An SU(N) antiferromagnet on a graph of eight sites and 13 bonds

Each site has one of N colours A, B, …, and Pᵢⱼ swaps two sites. Enclose the lowest eigenvalue E₀ of
  (a) H = 4P₁₂ + 4P₁₃ + 4P₁₄ + 2P₂₅ + 2P₂₆ + 2P₃₅ + 2P₃₆ + 2P₄₅ + 2P₄₆ + P₅₇ + P₅₈ + P₆₇ + P₆₈, with N = 4
  (b) H = P₁₂ + P₁₃ + P₁₄ + P₂₅ + P₂₆ + P₃₅ + P₃₆ + P₄₅ + P₄₆ + 2P₅₇ + 2P₅₈ + 2P₆₇ + 2P₆₈, with N = 4

Bounds are rounded outwards (lower ones down, upper ones up). Percentages come from the rounded numbers as printed.

(a) Each swap is ±1, so E₀ ≥ −28. A group of sites is classified by Young diagrams of at most N rows, written by their row lengths. The sum of the swaps of a new site with the group equals the content of the new box, its column minus its row (Jucys and Murphy). Too few colours forbid the lowest contents. The swaps of two new sites with a group add up to their two contents minus their own swap, which must be 1 if their boxes share a row and −1 if they share a column. Split H into the left sides of
  (4/3)(P₁₂ + P₁₃ + P₁₄ + P₂₅ + P₃₅ + P₄₅) ≥ −16/3: adding 1 and 5 to {2, 3, 4} gives at least 1 − 3 − 1 from (1, 1, 1), −2 − 3 + 1 from (2, 1), −1 + 0 − 1 from (3)
  (4/3)(P₁₂ + P₁₃ + P₁₄ + P₂₆ + P₃₆ + P₄₆) ≥ −16/3: adding 1 and 6 to {2, 3, 4} gives at least 1 − 3 − 1 from (1, 1, 1), −2 − 3 + 1 from (2, 1), −1 + 0 − 1 from (3)
  (1/3)(P₂₅ + P₃₅ + P₅₇ + P₅₈ + P₂₆ + P₃₆ + P₆₇ + P₆₈) ≥ −4/3: adding 5 and 6 to {2, 3, 7, 8} gives at least 1 + 2 − 1 from (1, 1, 1, 1), 0 − 3 − 1 from (2, 1, 1), −2 − 1 − 1 from (2, 2), −2 − 3 + 1 from (3, 1), −1 + 0 − 1 from (4)
  (1/3)(P₂₅ + P₄₅ + P₅₇ + P₅₈ + P₂₆ + P₄₆ + P₆₇ + P₆₈) ≥ −4/3: adding 5 and 6 to {2, 4, 7, 8} gives at least 1 + 2 − 1 from (1, 1, 1, 1), 0 − 3 − 1 from (2, 1, 1), −2 − 1 − 1 from (2, 2), −2 − 3 + 1 from (3, 1), −1 + 0 − 1 from (4)
  (1/3)(P₃₅ + P₄₅ + P₅₇ + P₅₈ + P₃₆ + P₄₆ + P₆₇ + P₆₈) ≥ −4/3: adding 5 and 6 to {3, 4, 7, 8} gives at least 1 + 2 − 1 from (1, 1, 1, 1), 0 − 3 − 1 from (2, 1, 1), −2 − 1 − 1 from (2, 2), −2 − 3 + 1 from (3, 1), −1 + 0 − 1 from (4)
  (4/3)P₁₂ + (4/3)P₁₃ + (4/3)P₁₄ ≥ −4
The shared terms add up: 4/3 + 4/3 + 4/3 = 4 for P₁₂, P₁₃, P₁₄; 4/3 + 1/3 + 1/3 = 2 for P₂₅, P₃₅, P₄₅, P₂₆, P₃₆, P₄₆; 1/3 + 1/3 + 1/3 = 1 for P₅₇, P₅₈, P₆₇, P₆₈. So E₀ ≥ −56/3 ≥ −18.6667.

For an upper bound, take the antisymmetric states of colours ABCD on sites 1, 2, 3 and 4; ABCD on sites 5, 6, 7 and 8. A swap is −1 within a group, and between groups its mean is the chance that the two colours agree. So ⟨H⟩ = 4·(−1) + 4·(−1) + 4·(−1) + 2·(1/4) + 2·(1/4) + 2·(1/4) + 2·(1/4) + 2·(1/4) + 2·(1/4) − 1 − 1 − 1 − 1 = −13.

Hence −18.6667 ≤ E₀ ≤ −13, a gap of 28% of the trial energy's depth below the spectrum's mean (at 7).

(b) Each swap is ±1, so E₀ ≥ −17. Split H into the left sides of
  (1/2)(P₅₇ + P₅₈ + P₆₇ + P₆₈) ≥ −2: adding 5 and 6 to {7, 8} gives at least −2 − 3 + 1 from (1, 1), −1 + 0 − 1 from (2)
  (1/2)(P₂₅ + P₃₅ + P₅₇ + P₅₈ + P₂₆ + P₃₆ + P₆₇ + P₆₈) ≥ −2: adding 5 and 6 to {2, 3, 7, 8} gives at least 1 + 2 − 1 from (1, 1, 1, 1), 0 − 3 − 1 from (2, 1, 1), −2 − 1 − 1 from (2, 2), −2 − 3 + 1 from (3, 1), −1 + 0 − 1 from (4)
  (1/2)(P₂₅ + P₄₅ + P₅₇ + P₅₈ + P₂₆ + P₄₆ + P₆₇ + P₆₈) ≥ −2: adding 5 and 6 to {2, 4, 7, 8} gives at least 1 + 2 − 1 from (1, 1, 1, 1), 0 − 3 − 1 from (2, 1, 1), −2 − 1 − 1 from (2, 2), −2 − 3 + 1 from (3, 1), −1 + 0 − 1 from (4)
  (1/2)(P₃₅ + P₄₅ + P₅₇ + P₅₈ + P₃₆ + P₄₆ + P₆₇ + P₆₈) ≥ −2: adding 5 and 6 to {3, 4, 7, 8} gives at least 1 + 2 − 1 from (1, 1, 1, 1), 0 − 3 − 1 from (2, 1, 1), −2 − 1 − 1 from (2, 2), −2 − 3 + 1 from (3, 1), −1 + 0 − 1 from (4)
  P₁₂ + P₁₃ + P₁₄ ≥ −3
Here 1/2 + 1/2 + 1/2 + 1/2 = 2 for P₅₇, P₅₈, P₆₇, P₆₈; 1/2 + 1/2 = 1 for P₂₅, P₃₅, P₂₆, P₃₆, P₄₅, P₄₆. So E₀ ≥ −11.

For an upper bound, take the antisymmetric states of colours ABCD on sites 1, 2, 3 and 4; ABCD on sites 5, 6, 7 and 8. So ⟨H⟩ = −1 − 1 − 1 + 1/4 + 1/4 + 1/4 + 1/4 + 1/4 + 1/4 + 2·(−1) + 2·(−1) + 2·(−1) + 2·(−1) = −19/2 = −9.5.

Hence −11 ≤ E₀ ≤ −9.5, a gap of 11% of the trial energy's depth below the spectrum's mean (at 17/4).